Weighted cluster bounds for the pair-hopping model on a chain with triangles, four-rings and six sites per cell at n = 7/4

Spin-½ electrons move on an infinite one-dimensional lattice with sites A, B, C, D, E and F in each cell. Each cell's bonds, with the far end's cell offset in brackets, are of four types:
  α: A–B, B–C, D–E, E–F
  β: A–C, D–F
  γ: A–D, C–F
  δ: E–B(1)
Each site has three bonds.

  H = Σ_bonds [−t T_ij − W P_ij] + Σ_sites U d_i,

with T_ij = Σ_σ (c†_iσ c_jσ + h.c.), n_i = n_i↑ + n_i↓, d_i = n_i↑ n_i↓ and P_ij = c†_i↑ c†_i↓ c_j↓ c_j↑ + h.c. Here t = 1, W = −2 and U = −2. There are n = 7/4 electrons per site, or 21/2 per cell, and e is the ground-state energy per site. How well do clusters of 2 to 8 sites bound e from below?

Bounds are rounded outwards (lower ones down, upper ones up). Unless stated otherwise, gaps and percentages come from the printed numbers.

Single bonds. Sharing each site's terms equally among its bonds writes H − μ Σ n_i, with μ = 2, as a sum of two-site operators h.
  α, 4 per cell (1 = A, 2 = B): h = −T_12 + 2 P_12 − (2/3)(d_1 + d_2) − (2/3)(n_1 + n_2). With N = 0 to 4 electrons the lowest levels are 0, −5/3, −4, −11/3 and −4.
  β, 2 per cell (1 = A, 2 = C): the same h as α.
  γ, 2 per cell (1 = A, 2 = D): the same h as α.
  δ, 1 per cell (1 = E, 2 = B): the same h as α.
A cell has ⟨Σ n_i⟩ = 10.5, so e ≥ [4 × (−4) + 2 × (−4) + 2 × (−4) − 4 + 2 × 10.5]/6 = −2.5000.

Upper bounds come from trial states. Uncorrelated sites, filled at random so as to minimize just the on-site terms, have energy −1.75. A BCS state (on-site pair amplitudes up to 0.40, densities that differ by up to 0.23 on equivalent sites) gives e ≤ −2.212620. A matrix-product state of bond dimension 16 gives e ≤ −2.300160. A gap is the distance from a lower bound to −2.300160, relative to the energy −1.75 + 2.300160 = 0.550160 gained over the uncorrelated sites.

Anderson's clusters. Averaging a ground state over the lattice's symmetries keeps its energy and gives equivalent terms equal means. The equivalent sites are A ~ C ~ D ~ F and B ~ E. So if a cluster operator h has the same total coefficient, for each type of term, as one cell of H − μ Σ n_i, then 6e − 10.5μ = ⟨h⟩, which is at least the lowest level λ of h over all sectors of particle number and Sᶻ. Each bound has its own best μ, and a cluster's means refer to a mixture of the lowest states of h with the right density. Several clusters (I, II, …) may share h, and then their λ add. In equal sharing, each of them counts once for every symmetric copy that it has per cell. The table gives the lower bound on e when each total is shared equally, and when the shares are optimized. Sites are named by position, so B1 is site B of cell 1.
row | sites | shape | bonds | largest sector | equal weights | optimized | gap | seconds
(a) | A0 B0 C0; A0 C0 D0; D0 E0 B1 | triangle; path; path | 2α 1β; 1β 1γ; 1α 1δ | 9 | −2.564922 | −2.320058 | 3.6% | 0.1
(b) | A0 B0 C0 D0; D0 E0 F0 B1 | triangle, one dangling site; triangle, one dangling site | 2α 1β 1γ; 2α 1β 1δ | 36 | −2.441268 | −2.306699 | 1.2% | 0.1
(c) | A0 D0 E0 F0 B1 | triangle, two dangling sites | 2α 1β 1γ 1δ | 100 | −2.466799 | −2.305609 | 0.99% | 0.1
(d) | A0 C0 D0 E0 F0 B1 | triangle, 4-ring, one dangling site | 2α 2β 2γ 1δ | 400 | −2.517306 | −2.304064 | 0.71% | 0.3
(e) | A0 B0 C0 D0 E0 F0 B1 | two triangles, 4-ring, one dangling site | 4α 2β 2γ 1δ | 1225 | −2.358435 | −2.301673 | 0.28% | 1
(f) | E0 A1 B1 C1 D1 E1 F1 B2 | two triangles, 4-ring, two dangling sites | 4α 2β 2γ 2δ | 4900 | −2.375145 | −2.300610 | 0.082% | 3
With equal weights (c), (d) and (f) each lose to some smaller cluster. Optimized, (a) with 3 sites beats every equal-weight row.

Number the sites as listed, from 1. Row (c) has bonds α 23 34, β 24, γ 12, δ 35. Its optimized weights, at μ = 1.222, round to
  h = −2.21 T_23 − 1.79 T_34 − 2 T_24 − 2 T_12 − T_35 + 4.103 P_23 + 3.897 P_34 + 4 P_24 + 4 P_12 + 2 P_35 + 1.977 d_1 − 5.699 d_2 − 4.278 d_4 − 5.277 d_3 + 1.277 d_5 − 2.946 n_1 − 1.693 n_2 − 0.249 n_4 − 0.827 n_3 − 1.617 n_5.
With 0, 1, 2, … electrons the lowest levels are about 0.00, −5.79, −14.62, −17.12, −22.79, −24.12, −25.70, −26.46, −26.665, −26.56, −26.664. The proved minimum gives e ≥ [−26.665215 + 1.222 × 10.5]/6 ≥ −2.305703. A separate certificate, not shown, has less rounded coefficients, and its own minimum over all particle numbers gives −2.305609.

Row (d) has bonds α 34 45, β 12 35, γ 13 25, δ 46. Its optimized weights, at μ = 1.216, round to
  h = −4(T_34 + T_45)/2 − 0.02 T_12 − 1.98 T_35 − 2(T_13 + T_25)/2 − T_46 + 8(P_34 + P_45)/2 − 0.053 P_12 + 4.053 P_35 + 4(P_13 + P_25)/2 + 2 P_46 + 2.78(d_1 + d_2)/2 − 10.78(d_3 + d_5)/2 − 4.81 d_4 + 0.81 d_6 − 3.297(n_1 + n_2)/2 − 1.567(n_3 + n_5)/2 − 1.047 n_4 − 1.385 n_6.
The levels are about 0.00, −5.14, −12.22, −14.87, −20.34, −22.07, −24.62, −25.44, −26.09, −26.50, −26.593, −26.592, −26.592. The proved minimum gives e ≥ [−26.592739 + 1.216 × 10.5]/6 ≥ −2.304124. A separate certificate with less rounded coefficients gives −2.304064.

Row (f) has bonds α 23 34 56 67, β 24 57, γ 25 47, δ 13 68. In its certificate, at μ = 1.202, h is the sum over rows of the coefficient times the average of the operators.
operators | equal share | mean at equal shares (uncertified) | optimized coefficient, rounded
d_i on B and E, total −4:
  d_1, d_8 | 1/2 | 0.95 | 1.258
  d_3, d_6 | 1/2 | 0.60 | −5.258
n_i on B and E, total −2.404:
  n_1, n_8 | 1/2 | 1.90 | −1.46
  n_3, n_6 | 1/2 | 1.23 | −0.944
The terms that leave no choice add −4(T_23 + T_34 + T_56 + T_67)/4 − 2(T_24 + T_57)/2 − 2(T_25 + T_47)/2 − (T_13 + T_68)/2 − 8(d_2 + d_4 + d_5 + d_7)/4 + 8(P_23 + P_34 + P_56 + P_67)/4 + 4(P_24 + P_57)/2 + 4(P_25 + P_47)/2 + 2(P_13 + P_68)/2 − 4.808(n_2 + n_4 + n_5 + n_7)/4.
The levels are about 0.00, −3.82, −8.66, −11.47, −15.48, −17.07, −20.23, −21.18, −23.72, −24.21, −25.68, −26.04, −26.384, −26.409, −26.425, −26.424, −26.424. The proved minimum gives e ≥ [−26.424880 + 1.202 × 10.5]/6 ≥ −2.300647. A separate certificate with less rounded coefficients gives −2.300610. Equal weights let ⟨n_1⟩ exceed ⟨n_3⟩ by 0.67, and the optimum brings both to about 1.97.

Reweighting (f) gains 0.074535, or 99.4% of its gap at equal weights. By the unrounded bounds of separate runs, reweighting only d_i gives 99% of that gain and only n_i gives 89%.

Result: −2.300610 ≤ e ≤ −2.300160, a gap of 0.082%. The lower bound comes from the separate certificate for row (f). The best mean-field energy found, −2.212620, is too high by 0.087540 to 0.087990.